Squares of differential operators for a position-dependent mass

(a) On the line, with p = −i d/dx, let H = px²p + p² + 6x⁴ + (1/2)x². Enclose E₀, the infimum of ⟨H⟩.
(b) As in (a), with H = 2px²p + p² + 6x⁴ + (1/2)x².

Bounds are rounded outwards (lower ones down, upper ones up). Gaps and percentages come from the rounded numbers as printed.

(a) H is real, so take ψ real. Products are reduced by parts: ∫fψψ′ = −½∫f′ψ².

The squares
  6‖x²ψ − (7/24)ψ‖² = ⟨6x⁴ − (7/2)x² + 49/96⟩
  ‖xψ′‖² = ⟨px²p⟩
  ‖ψ′ + 2xψ‖² = ⟨p² + 4x² − 2⟩
add up to ⟨H − 143/96⟩, so E₀ ≥ 143/96 > 1.489.

Mixing xψ′ into the squares does better:
  6‖x²ψ + (2/5)xψ′ + (1/40)ψ‖² = ⟨(24/25)px²p + 6x⁴ − (69/10)x² − 9/160⟩
  (1/25)‖xψ′‖² = ⟨(1/25)px²p⟩
  ‖ψ′ + (27/10)xψ‖² = ⟨p² + (729/100)x² − 27/10⟩
  (11/100)‖xψ‖² = ⟨(11/100)x²⟩
These add up to ⟨H − 441/160⟩, so E₀ ≥ 441/160 > 2.756.

The state e^(−5x²/4) has ⟨px²p⟩ = 3/4, ⟨p²⟩ = 5/4, ⟨x⁴⟩ = 3/25 and ⟨x²⟩ = 1/5, so E₀ ≤ 3/4 + 5/4 + 18/25 + 1/10 = 141/50 = 2.82.

So 2.756 ≤ E₀ ≤ 2.820, a gap of 2.8% of the height above the least value of H's Weyl symbol (2.31). Numerically (uncertified) E₀ ≈ 2.8088. On the same scale the lower bounds 1.489 and 2.756 miss it by 57% and 2.3%, and the upper by 0.48%.

(b) The squares
  6‖x²ψ − (7/24)ψ‖² = ⟨6x⁴ − (7/2)x² + 49/96⟩
  2‖xψ′‖² = ⟨2px²p⟩
  ‖ψ′ + 2xψ‖² = ⟨p² + 4x² − 2⟩
add up to ⟨H − 143/96⟩, so E₀ ≥ 143/96 > 1.489.

Mixing xψ′ into the squares does better:
  6‖x²ψ + (9/16)xψ′ + (1/8)ψ‖² = ⟨(243/128)px²p + 6x⁴ − (69/8)x² − 21/64⟩
  (13/128)‖xψ′ + (10/13)ψ‖² = ⟨(13/128)px²p − 15/832⟩
  ‖ψ′ + 3xψ‖² = ⟨p² + 9x² − 3⟩
  (1/8)‖xψ‖² = ⟨(1/8)x²⟩
These add up to ⟨H − 87/26⟩, so E₀ ≥ 87/26 > 3.346.

The state e^(−3x²/2) has ⟨px²p⟩ = 3/4, ⟨p²⟩ = 3/2, ⟨x⁴⟩ = 1/12 and ⟨x²⟩ = 1/6, so E₀ ≤ 3/2 + 3/2 + 1/2 + 1/12 = 43/12 < 3.584.

So 3.346 ≤ E₀ ≤ 3.584, a gap of 9.4% of the height above the least value of H's Weyl symbol (2.52). Numerically (uncertified) E₀ ≈ 3.5174. On the same scale the lower bounds 1.489 and 3.346 miss it by 80% and 6.8%, and the upper by 2.6%.